Bounds on the lowest ²Σu⁺ and ⁴Πg levels of C₂⁹⁺ at R = 0.8 bohr

Three electrons move in the continuum around fixed nuclei: C(1) and C(2) are a distance R apart, where R = 0.8. In atomic units Ĥ = h₁ + h₂ + h₃ + 1/r₁₂ + 1/r₁₃ + 1/r₂₃, with h = −∇²/2 − 6/r_C(1) − 6/r_C(2). Energies omit the nuclear repulsion, 36/0.8 = 45. The point group is D∞h, of whose rotations about the z axis only multiples of 45° are used to sort the states. In each of the sectors ²Σu⁺ (transforming like z) and ⁴Πg (transforming like xz), the levels are E₀ ≤ E₁ ≤ …, with each multiplet counted once. Enclose E₀.

Bounds are rounded outwards (lower ones and ρ down, upper ones up). Percentage gaps come from the printed numbers.

The simplest bound unites the centres. With the hydrogen-like g_A = −∇²/2 − 12/r_A, h = (1/2)g_C(1) + (1/2)g_C(2), so dropping the repulsion and filling each g's shells gives at least −162 for doublets (1s² 2s) and −108 for quartets (1s 2s 2p). The states of h below −3.85 are counted by the eigenvalues above 1 of its Birman–Schwinger kernel. Expanding that in 1300 Sturmians, with a bound on the rest, shows that eigenvalue number 28 is at most 0.969, so there are only 27: 5×σg + 4×σu + 3×πu + 2×πg + 2×δg + δu + φu. Gaussian orbitals |i⟩ approximate those, and πu + 2×σg + πg + 2×σu more, marked °, allow for correlation. Bounds on their residuals prove h ≥ Σ eᵢ|i⟩⟨i| − 3.85(1 − P), where P projects on all 35. These are the main ones used below, with their radius about the centre of charge and their e:

orbital | √⟨r²⟩ | e
1σg | 0.454 | −26.507
1σu | 0.491 | −24.528
1πu | 0.712 | −11.767
2σg | 0.651 | −10.911
3σg | 1.0 | −9.708
2σu | 1.1 | −8.564
1πg | 0.93 | −8.296
1δg | 1.1 | −6.732
2πu | 1.5 | −6.018
3πu | 1.5 | −4.743
4πu° | 1.0 | −3.065

Without repulsion a configuration has its bare energy, the sum of its e. Bazley's projection restores part of the repulsion: by Cauchy–Schwarz, 1/r₁₂ is at least the operator that is (Q r₁₂ Q)⁻¹ on a set Q of orbital pairs and 0 elsewhere. One use of it is to split Ĥ into pairs, as half the sum of hᵢ + hⱼ + 2/rᵢⱼ. Each term is then above −48.459 (³Σu⁺) as a triplet and −49.255 (¹Σg⁺) as a singlet. That gives (3/4)(−48.459 − 49.255) ≥ −73.286 for doublets, which have on average 3/2 pairs of each kind, and (3/2)(−48.459) ≥ −72.689 for quartets, whose three pairs are all triplets. With the three projected repulsions kept together, a state with an electron outside P is only known to lie above the other two electrons' bound plus that electron's −3.85. That is a ceiling on the bounds, at −50.946 − 3.85 = −54.796 for doublets and −49.740 − 3.85 = −53.590 for quartets. With all pairs in Q, the sectors with the lowest bounds are:

sector | lowest configuration | bare | configurations | E₀ ≥
²Σu⁺ | (1σg)² 1σu | −26.507 − 26.507 − 24.528 = −77.542 | 840 | −71.677
²Σg⁺ | 1σg (1σu)² | −26.507 − 24.528 − 24.528 = −75.563 | 847 | −69.667
²Πu | (1σg)² 1πu | −26.507 − 26.507 − 11.767 = −64.781 | 1189 | −59.934
²Πg | 1σg 1σu 1πu | −26.507 − 24.528 − 11.767 = −62.802 | 1175 | −58.611
²Δg | (1σg)² 1δg | −26.507 − 26.507 − 6.732 = −59.746 | 886 | −55.879
⁴Πg | 1σg 1σu 1πu | −26.507 − 24.528 − 11.767 = −62.802 | 556 | −58.773
⁴Σu⁺ | 1σg 1σu 2σg | −26.507 − 24.528 − 10.911 = −61.946 | 347 | −57.724
⁴Σg⁺ | 1σg 1σu 2σu | −26.507 − 24.528 − 8.564 = −59.599 | 335 | −56.269
⁴Πu | 1σg 1σu 1πg | −26.507 − 24.528 − 8.296 = −59.331 | 546 | −55.762
⁴Δu | 1σg 1σu 1δg | −26.507 − 24.528 − 6.732 = −57.767 | 403 | −54.683

The next bare energies in ²Σu⁺ are 1σg 1σu 2σg at −61.946, (1σg)² 2σu at −61.578 and 1σg 1σu 3σg at −60.743. The next bare energies in ⁴Πg are 1σg 1σu 2πu at −57.053, 1σg 1σu 3πu at −55.778 and 1σg 1σu 4πu° at −54.100. With Q limited to pairs of the lowest orbitals (34 s in all), the ceiling and the first two levels' bounds are:

orbitals | ²Σu⁺ ceiling | E₀ ≥ | E₁ ≥ | ⁴Πg ceiling | E₀ ≥ | E₁ ≥
2 | −54.960 | −72.285 | −60.738 | −53.676 | −61.594 | −55.845
4 | −54.952 | −72.274 | −60.738 | −53.676 | −59.136 | −55.845
5 | −54.947 | −72.191 | −59.662 | −53.649 | −59.109 | −55.818
7 | −54.909 | −72.092 | −57.795 | −53.631 | −59.076 | −55.800
13 | −54.905 | −72.079 | −57.790 | −53.630 | −58.939 | −54.524
18 | −54.895 | −72.044 | −57.734 | −53.623 | −58.928 | −54.372
27 | −54.893 | −72.030 | −57.697 | −53.622 | −58.909 | −54.353
31 | −54.831 | −71.883 | −57.613 | −53.602 | −58.839 | −54.270
35 | −54.796 | −71.677 | −57.495 | −53.590 | −58.773 | −54.231

For a normalized ψ of K symmetrized correlated Gaussians, λ = ⟨Ĥ⟩ is an upper bound and r = (Ĥ − λ)ψ is the residual. If λ < ρ ≤ E₁, then (Ĥ − E₀)(Ĥ − ρ) ≥ 0, which gives Temple's E₀ ≥ λ − ‖r‖²/(ρ − λ). Even with half its kinetic energy, h is certified to stay above −48. So with T the electrons' kinetic energy and any s > 0, Ĥ + c ≥ (T + s)/2 for c = 144 + s/2. Dividing the product by Ĥ + c discounts the residual's short wavelengths, and gives the weighted bound E₀ ≥ λ − μ(ρ + c)/(ρ − λ) for a certified μ ≥ 2⟨r|(T + s)⁻¹|r⟩. Both norms are rounded up far enough to cover the rounding of λ.

²Σu⁺ has ρ = −57.5, s = 50 and c = 169:

K | λ | ‖r‖² | μ | Temple's bound | weighted bound | seconds
4 | −70.462 | 819 | 1.51 | −133.7 | −83.452 | 0.4
8 | −71.107 | 524 | 0.400 | −109.7 | −74.385 | 0.8
16 | −71.267 | 300 | 0.103 | −93.1 | −72.102 | 2.0
32 | −71.312 | 166 | 0.0268 | −83.4 | −71.529 | 5.2
64 | −71.3231 | 78.6 | 0.00515 | −77.01 | −71.3647 | 18
128 | −71.32509 | 36.1 | 0.000799 | −73.94 | −71.33154 | 65
256 | −71.32538 | 17.4 | 0.000140 | −72.59 | −71.32651 | 240

In the last row ρ − λ = 13.82538, so the weighted bound subtracts 0.000140·111.5/13.82538 ≤ 0.00113.

⁴Πg has ρ = −54.24, s = 50 and c = 169 (its Gaussians also reach ⁴Φg, which Bazley's bound puts above −53.590):

K | λ | ‖r‖² | μ | Temple's bound | weighted bound | seconds
2 | −57.569 | 699 | 1.60 | −267.6 | −112.726 | 0.3
4 | −58.230 | 451 | 0.620 | −171.3 | −76.063 | 0.6
8 | −58.560 | 316 | 0.227 | −131.8 | −64.591 | 1.5
16 | −58.668 | 151 | 0.0573 | −92.8 | −60.154 | 4.5
32 | −58.694 | 91.8 | 0.0149 | −79.4 | −59.078 | 12
64 | −58.7004 | 48.0 | 0.00322 | −69.5 | −58.7833 | 39
128 | −58.7016 | 26.4 | 0.000757 | −64.62 | −58.7211 | 140

In the last row ρ − λ = 4.4616, so the weighted bound subtracts 0.000757·114.76/4.4616 ≤ 0.0195.

Here are the lower bounds together. In brackets is each one's gap to the best upper bound, relative to the ionization energy (the ion's ground energy, from a separate trial function, less this level's upper bound: −50.860 + 71.325 = 20.465 for ²Σu⁺) and the mean electron repulsion (3.993 for ⁴Πg).

method | ²Σu⁺ | ⁴Πg
united centres | −162 (443%) | −108 (1235%)
bare | −77.542 (30%) | −62.802 (103%)
pairs | −73.286 (9.6%) | −72.689 (350%)
Bazley, 35 orbitals | −71.677 (1.7%) | −58.773 (1.8%)
Temple | −72.59 (6.2%) | −64.62 (148%)
weighted | −71.32651 (0.0055%) | −58.7211 (0.49%)
E₀ ∈ | [−71.32651, −71.32538] | [−58.7211, −58.7016]

⁴Πg − ²Σu⁺ is in [12.60428, 12.62491], and the first row whose bound on ⁴Πg proves that order is "bare". Adding 45 for the centres puts ²Σu⁺ above −26.327, at least 24.020 above separated ground-state C⁴⁺ + C⁵⁺ (at most −(6 − 5/16)² − 18 ≤ −50.347, by a screened 1s² trial function). The lowest doublet is ²Σu⁺, as the same methods give ²Σg⁺ ≥ −69.667, ²Πu ≥ −59.934, ²Πg ≥ −58.611 and at least −55.879 in every other sector. The lowest quartet is ⁴Πg, as the same methods give ⁴Σu⁺ ≥ −57.724, ⁴Σg⁺ ≥ −56.269, ⁴Πu ≥ −55.762 and at least −54.683 in every other sector. The last trial functions have these means, which are not bounds (Σ runs over the electrons or their pairs, and equivalent centres are averaged):

state | kinetic energy | r₁₂ | Σ1/rᵢⱼ | Σ1/r_C(1)
²Σu⁺ | 49.584 | 0.684 | 6.047 | 10.580
⁴Πg | 42.387 | 0.858 | 3.993 | 8.757